Three-index conditions on a few orbitals: triplet AgO⁺, (8e, 6o)

The bond length is set to 2.09 Å. H is the Coulomb Hamiltonian of 8 electrons in the 6 natural orbitals of a ³A₂ CASSCF/def2-SVP (core potential on Ag) solution, with 9 inner orbitals (6 a₁, 1 a₂, 1 b₁, 1 b₂) kept full. This finite model is defined by its integrals in double precision, and its lower bounds say nothing about the continuum.

Orbitals (C2v labels; main atomic weights; outer means beyond the valence shells):
1 (b₁), 2 (b₂): Ag 4dπ
3 (a₁): σ on O; O 2p 79%, O 2s 18%
4 (b₁), 5 (b₂): O 2pπ
6 (a₁): outer σ

The determinant Φ with occupations |222110⟩ and unpaired spins up lies at −220.5592 hartree. E is H's lowest triplet eigenvalue, in millihartree (mEh) from there, and −E will be called the correlation energy. On which orbitals must T1 and T2′ be imposed to mend the DQG lower bound?

Energy bounds are rounded outwards (lower ones down, upper ones up). The gaps and percentages that follow come from the printed numbers, and are rounded up where marked ≤.

⟨H⟩ is linear in the one- and two-electron density matrices (the moments), so its minimum under conditions that every state obeys is a lower bound, here certified in interval arithmetic. The minimizing moments are called the optimum. With annihilators a, occupations n = a†a and their total N, ⟨B†B⟩ ≥ 0 for any linear combination B of monomials aa (D), a†a† (Q) or a†a (G). For aaa (T1) or a†aa (T2), the three-electron terms cancel in ⟨B†B + BB†⟩ ≥ 0. T2′ is ⟨B†B + CC†⟩ ≥ 0, where C is of type a†aa and B adds single annihilators to it. With S_z = S = 1, the sum rules are ⟨X(N↑ − 5)⟩ = ⟨X(N↓ − 3)⟩ = ⟨XS₊⟩ = 0 for X = 1 or a†a.

Full CI (28 ³A₂ functions) gives a state Ψ with the leading weights |222110⟩ 0.990, |220112⟩ 0.0063, |221111⟩ 0.0027, |121211⟩ 0.00047, |211121⟩ 0.00047 and occupations 1.999, 1.999, 1.984, 1.001, 1.001, 0.016. Ψ proves E ≤ −17.2190 and is numerically exact, so a lower bound's gap to that is its own slack. DQG gives E ≥ −17.2859 in 0.2 s, a gap of 0.0669 mEh, or 0.39% of the correlation energy.

Restricted to k orbitals, T1 and T2′ are matrices with one row for each operator, or C(2k,3) + 2k C(2k,2) + 2k rows. The DQG optimum, with (uncertified) occupations 1.999, 1.999, 1.984, 1.001, 1.001, 0.016, violates them by over 10⁻⁵ on 0 of the 15 pairs, 4 of the 20 triples and 7 of the 15 quadruples of orbitals. An eigenvalue is the least value of a condition's mean square over B with coefficients of norm 1. Each line below adds the conditions on one of the most violated sets to DQG, or on all sets of a size at once, as separate matrices.
orbitals | rows | lowest eigenvalue | E ≥ | DQG gap closed
{1,3,6} | 116 | −0.00008 | −17.2829 | 4.5%
{2,3,6} | 116 | −0.00008 | −17.2829 | 4.5%
{3,4,6} | 116 | −0.00008 | −17.2848 | 1.6%
{3,4,5,6} | 288 | −0.00016 | −17.2761 | 15%
{1,3,5,6} | 288 | −0.00014 | −17.2792 | 10%
{2,3,4,6} | 288 | −0.00014 | −17.2792 | 10%
{1,2,3,6} | 288 | −0.00013 | −17.2741 | 18%
all pairs | 480 | – | −17.2859 | 0%
all triples | 2320 | – | −17.2801 | 8.7%
all quadruples | 4320 | – | −17.2579 | 42%

Now grow the best of those quadruples, 1, 2 [Ag 4dπ], 3 [σ on O] and 6 [outer σ], by adding each time the orbital that exposes the lowest eigenvalue. The DQG optimum violates T1 on the set. Take B₁ = a₃↓a₃↑a₁↓ and B₂ = a₆↓a₆↑a₁↓ (braces are anticommutators).
rounded mean of | Ψ | DQG
{B₁†, B₁} = n₁↓n₃↑n₃↓ + (1−n₁↓)(1−n₃↑)(1−n₃↓) = 1 − n₁↓ − n₃↑ − n₃↓ + n₁↓n₃↑ + n₁↓n₃↓ + n₃↑n₃↓ | 0.990029 | 0.990005
{B₂†, B₂} = n₁↓n₆↑n₆↓ + (1−n₁↓)(1−n₆↑)(1−n₆↓) | 0.006360 | 0.006301
{B₁†, B₂} = [n₁↓ + (1−n₁↓)]a†₃↑a†₃↓a₆↓a₆↑ = a†₃↑a†₃↓a₆↓a₆↑ | −0.079002 | −0.079180
In the last column the cross term's size exceeds the Cauchy–Schwarz limit √(0.990005×0.006301) = 0.078981. For B = B₁ + 12B₂, ⟨B†B + BB†⟩ = 0.990005 + 144×0.006301 − 24×0.079180 = −0.002971, against 0.009821 in Ψ.
The DQG optimum violates T2′ on the set. Take B₁ = a†₆↑a₃↓a₁↓ and B₂ = a†₃↑a₆↓a₁↓.
rounded mean of | Ψ | DQG
{B₁†, B₁} = n₁↓n₃↓(1−n₆↑) + (1−n₁↓)(1−n₃↓)n₆↑ = n₆↑ + n₁↓n₃↓ − n₁↓n₆↑ − n₃↓n₆↑ | 0.99000 | 0.98998
{B₂†, B₂} = n₁↓(1−n₃↑)n₆↓ + (1−n₁↓)n₃↑(1−n₆↓) | 0.00634 | 0.00628
{B₁†, B₂} = −[n₁↓ + (1−n₁↓)]a†₃↑a†₃↓a₆↓a₆↑ = −a†₃↑a†₃↓a₆↓a₆↑ | 0.07900 | 0.07918
In the last column the cross term's size exceeds the Cauchy–Schwarz limit √(0.98998×0.00628) = 0.07885. For B = B₁ − 12B₂, ⟨B†B + BB†⟩ = 0.98998 + 144×0.00628 − 24×0.07918 = −0.00602, against 0.00696 in Ψ. With 288 rows on {1,2,3,6} (0.4 s), E ≥ −17.2741: 18% of the DQG gap is closed.

Adding orbital 4 or 5 would expose an eigenvalue of −0.00003 or −0.00003, so 4 [O 2pπ] is next. The previous optimum violates T1 on the enlarged set. Take B₁ = a₆↓a₆↑a₄↓, B₂ = a₆↓a₆↑a₁↓, B₃ = a₄↓a₃↓a₃↑ and B₄ = a₆↓a₃↑a₁↓, with {B₂†, B₃} = 0.
rounded mean of | Ψ | optimum
{B₁†, B₁} = n₄↓n₆↑n₆↓ + (1−n₄↓)(1−n₆↑)(1−n₆↓) = 1 − n₄↓ − n₆↑ − n₆↓ + n₄↓n₆↑ + n₄↓n₆↓ + n₆↑n₆↓ | 0.990004 | 0.989951
{B₂†, B₂} = n₁↓n₆↑n₆↓ + (1−n₁↓)(1−n₆↑)(1−n₆↓) | 0.006360 | 0.006373
{B₃†, B₃} = n₃↑n₃↓n₄↓ + (1−n₃↑)(1−n₃↓)(1−n₄↓) | 0.006335 | 0.006364
{B₄†, B₄} = n₁↓n₃↑n₆↓ + (1−n₁↓)(1−n₃↑)(1−n₆↓) | 0.001142 | 0.001140
{B₁†, B₂} = [n₆↑n₆↓ − (1−n₆↑)(1−n₆↓)]a†₄↓a₁↓ = −(1 − n₆↑ − n₆↓)a†₄↓a₁↓ | 0.000052 | −0.000436
{B₁†, B₃} = [n₄↓ + (1−n₄↓)]a†₆↑a†₆↓a₃↓a₃↑ = a†₆↑a†₆↓a₃↓a₃↑ | −0.079002 | −0.079143
{B₁†, B₄} = [n₆↓ + (1−n₆↓)]a†₄↓a†₆↑a₃↑a₁↓ = a†₄↓a†₆↑a₃↑a₁↓ | 0.012452 | 0.012876
{B₂†, B₄} = [n₁↓n₆↓ − (1−n₁↓)(1−n₆↓)]a†₆↑a₃↑ = −(1 − n₁↓ − n₆↓)a†₆↑a₃↑ | −0.002042 | −0.002113
{B₃†, B₄} = −[n₃↑ + (1−n₃↑)]a†₃↓a†₄↓a₆↓a₁↓ = −a†₃↓a†₄↓a₆↓a₁↓ | −0.001091 | −0.001147
For B = B₁ + 2B₂ + 13B₃ + 6B₄, the last column gives ⟨B†B + BB†⟩ = 0.989951 + 4×0.006373 + 169×0.006364 + 36×0.001140 − 4×0.000436 − 26×0.079143 + 12×0.012876 − 24×0.002113 − 156×0.001147 = −0.002595, against 0.003547 in Ψ. With 580 rows on {1,2,3,4,6} (0.9 s), E ≥ −17.2519: 51% of the DQG gap is closed.

Orbital 5 [O 2pπ] comes last. The previous optimum violates T1 on the enlarged set. Take B₁ = a₅↑a₂↓a₁↓, B₂ = a₅↓a₅↑a₁↓ and B₃ = a₅↓a₅↑a₄↓.
rounded mean of | Ψ | optimum
{B₁†, B₁} = n₁↓n₂↓n₅↑ + (1−n₁↓)(1−n₂↓)(1−n₅↑) = 1 − n₁↓ − n₂↓ − n₅↑ + n₁↓n₂↓ + n₁↓n₅↑ + n₂↓n₅↑ | 0.998345 | 0.998263
{B₂†, B₂} = n₁↓n₅↑n₅↓ + (1−n₁↓)(1−n₅↑)(1−n₅↓) | 0.000470 | 0.000500
{B₃†, B₃} = n₄↓n₅↑n₅↓ + (1−n₄↓)(1−n₅↑)(1−n₅↓) | 0.000045 | 0.000041
{B₁†, B₂} = −[n₁↓n₅↑ − (1−n₁↓)(1−n₅↑)]a†₂↓a₅↓ = (1 − n₁↓ − n₅↑)a†₂↓a₅↓ | −0.000047 | 0.000160
{B₁†, B₃} = −[n₅↑ + (1−n₅↑)]a†₁↓a†₂↓a₅↓a₄↓ = −a†₁↓a†₂↓a₅↓a₄↓ | −0.005599 | −0.006159
{B₂†, B₃} = [n₅↑n₅↓ − (1−n₅↑)(1−n₅↓)]a†₁↓a₄↓ = −(1 − n₅↑ − n₅↓)a†₁↓a₄↓ | −0.000054 | −0.000094
For B = B₁ + 21B₂ + 117B₃, the last column gives ⟨B†B + BB†⟩ = 0.998263 + 441×0.000500 + 13689×0.000041 + 42×0.000160 − 234×0.006159 − 4914×0.000094 = −0.116390, against 0.244124 in Ψ.
The previous optimum violates T2′ on the enlarged set. Take B₁ = a†₆↑a₄↓a₃↓, B₂ = a†₃↑a₆↓a₁↓, B₃ = a†₆↑a₆↓a₁↓ and B₄ = a†₅↑a₂↓a₁↓, with {B₁†, B₂} = {B₁†, B₄} = 0.
rounded mean of | Ψ | optimum
{B₁†, B₁} = n₃↓n₄↓(1−n₆↑) + (1−n₃↓)(1−n₄↓)n₆↑ = n₆↑ + n₃↓n₄↓ − n₃↓n₆↑ − n₄↓n₆↑ | 0.007021 | 0.007046
{B₂†, B₂} = n₁↓(1−n₃↑)n₆↓ + (1−n₁↓)n₃↑(1−n₆↓) | 0.006336 | 0.006369
{B₃†, B₃} = n₁↓(1−n₆↑)n₆↓ + (1−n₁↓)n₆↑(1−n₆↓) | 0.001118 | 0.001121
{B₄†, B₄} = n₁↓n₂↓(1−n₅↑) + (1−n₁↓)(1−n₂↓)n₅↑ | 0.000705 | 0.000709
{B₁†, B₃} = [(1−n₆↑) + n₆↑]a†₃↓a†₄↓a₆↓a₁↓ = a†₃↓a†₄↓a₆↓a₁↓ | 0.001091 | 0.001112
{B₂†, B₃} = −[n₁↓n₆↓ − (1−n₁↓)(1−n₆↓)]a†₆↑a₃↑ = (1 − n₁↓ − n₆↓)a†₆↑a₃↑ | 0.002042 | 0.002073
{B₂†, B₄} = [n₁↓ + (1−n₁↓)]a†₅↑a†₆↓a₃↑a₂↓ = a†₅↑a†₆↓a₃↑a₂↓ | 0.000020 | 0.000012
{B₃†, B₄} = [n₁↓ + (1−n₁↓)]a†₅↑a†₆↓a₆↑a₂↓ = a†₅↑a†₆↓a₆↑a₂↓ | −0.000442 | −0.000456
For B = B₁ + 2B₂ − 6B₃ − 4B₄, the last column gives ⟨B†B + BB†⟩ = 0.007046 + 4×0.006369 + 36×0.001121 + 16×0.000709 − 12×0.001112 − 24×0.002073 − 16×0.000012 − 48×0.000456 = −0.000954, against 0.000257 in Ψ. With 1,024 rows on {1,2,3,4,5,6} (2.1 s), E ≥ −17.2191: 99.9% of the DQG gap is closed, and 0.0001 mEh (≤ 0.00059% of the correlation energy) is left.

Leaving one orbital out loses part of the full gain, from DQG to T1 and T2′ on all orbitals:
orbital | occupation in Ψ | E ≥ | share of the full gain lost
1 [Ag 4dπ] | 1.999 | −17.2523 | 50%
2 [Ag 4dπ] | 1.999 | −17.2523 | 50%
3 [σ on O] | 1.984 | −17.2829 | 96%
4 [O 2pπ] | 1.001 | −17.2519 | 49%
5 [O 2pπ] | 1.001 | −17.2519 | 49%
6 [outer σ] | 0.016 | −17.2829 | 96%

So 5 of the 6 orbitals, with 57% of the rows, bring 51% of what all 6 gain.